Completing the square for H₅⁴⁺ as a square pyramid

Nuclei 1–4 (charge 1) are at height z = 0, 1.75 from the z axis, at azimuths 0°, 90°, 180° and 270°; nucleus 5 (charge 1) is at (0,0,3). They are held fixed. An electron in ℝ³, at distances r₁, …, r₅ from them, has H = −½Δ − 1/r₁ − … − 1/r₅ in atomic units. We bound its ground energy E from below by an inequality that holds point by point.

Bounds are rounded outwards (lower ones down, upper ones up), and the proved floor on W also leaves a small margin. Gaps, and the percentages of them closed, come from the printed numbers.

For any real vector field F, ‖∇ψ + Fψ‖² ≥ 0 shows that E is at least the infimum of W = V + ½div F − ½|F|², V being H's potential. With unit vectors uᵢ pointing away from the nuclei, div uᵢ = 2/rᵢ. So F = u₁ + u₂ + u₃ + u₄ + u₅ cancels V exactly, but reaches |F| = 5 far away and proves only E ≥ −12.5.

The point group C₄v makes the sites within {1–4} equivalent. The distances are
site | to 1 | to 2 | to 3 | to 4 | to 5
1 | 0 | 2.47 | 3.5 | 2.47 | 3.47
5 | 3.47 | 3.47 | 3.47 | 3.47 | 0

Keep those cusps but let F = Σ fᵢuᵢ weaken with tᵢ = rᵢ/(rᵢ + 2.5). Then V + ½div F = Σ [(fᵢ − Zᵢ)/rᵢ + ½uᵢ·∇fᵢ], Zᵢ being the charges. Tuning the coefficients, and then searching among round ones nearby, gives
f₁ = 1 − 2.1t₁ − 3.4t₁² + 2.7t₁(t₂+t₄) − t₁t₃ + 0.8t₁t₅,
f₅ = 1 − t₅ − 1.5t₅² + 0.2t₅(t₁+t₂+t₃+t₄),
and the others by symmetry. Far away every t is 1, so Σ fᵢ = 4×0.7 + (−0.7) = 2.1 and W = −2.205. At some nearer points, in floating point, with W from the two rounded columns before it:
point | all tᵢ | all fᵢ | V + ½div F | ½F² | W
centroid | 0.43 0.43 0.43 0.43 0.49 | 0.45 0.45 0.45 0.45 0.32 | −2.175 | 0.037 | −2.212
midway 1–2 | 0.33 0.33 0.53 0.53 0.56 | 0.67 0.67 0.24 0.24 0.15 | −1.965 | 0.125 | −2.090
midway 1–5 | 0.41 0.50 0.55 0.50 0.41 | 0.58 0.32 0.25 0.32 0.50 | −1.859 | 0.253 | −2.112
midway 1–3 | 0.41 0.41 0.41 0.41 0.55 | 0.48 0.48 0.48 0.48 0.19 | −2.164 | 0.018 | −2.182
2.5 beyond 1, seen from the centroid | 0.50 0.65 0.70 0.65 0.69 | 0.77 0.27 0.33 0.27 −0.06 | −0.758 | 1.166 | −1.924
At a nucleus W stays finite, but can depend on the direction of approach: −1.98 ± 0.09 at 1 and −2.12 ± 0.08 at 5. The lowest value that a search finds is −2.2585, at the distances 0.75, 2.6, 3.6, 2.6, 4.1 from the nuclei. Points prove nothing between them, so interval arithmetic covers space, up to symmetry, with about 50000 boxes, and proves W ≥ −2.26 in all of them and beyond. Hence E ≥ −2.26.

W is concave in the coefficients, so tuning them is a convex problem. The proved floors below come from unrounded coefficients, tuned with a penalty on their size and a margin far away to spare boxes; the last column is the optimum without those, on sample points and uncertified. If ten million boxes give no proof, the penalty is raised, and the table counts only the last try. Gaps are measured from the top of −2.1620 ≤ E ≤ −2.1603, which 18 Sturmian shells give in 3.2 s.
terms in fᵢ | coefficients | E ≥ | gap/(−E) | boxes | time | optimum
tᵢ | 2 | −3.47 | 61% | 2000 | 0.5 s | −3.42
up to tᵢ² | 4 | −3.39 | 57% | 2000 | 0.7 s | −3.35
up to tᵢ⁴ | 8 | −2.42 | 12% | 30000 | 0.5 s | −2.41
up to tᵢ², tᵢtⱼ | 8 | −2.235 | 3.5% | 90000 | 0.8 s | −2.231
up to tᵢ³, tᵢtⱼ | 10 | −2.208 | 2.2% | 200000 | 1.3 s | −2.206
up to tᵢ⁴, tᵢtⱼ, tᵢ²tⱼ, tᵢtⱼ² | 20 | −2.18 | 0.91% | 1000000 | 5.2 s | −2.178

From the optimum −3.35, two more powers of tᵢ close 79% of the gap, and the products tᵢtⱼ instead close 94%. In the second row, 91% of the optimum's Lagrange multipliers sit within 0.125 of {1–4}, where W swings over −3.10 ± 0.25 with the direction. With the products that swing is ± 0.04. Leaving out one product and its symmetric partners lowers the optimum −2.231 to −2.433 for t₁t₅ (3.47 apart), −2.297 for t₁t₂ (2.47 apart) and −2.256 for t₁t₃ (3.5 apart).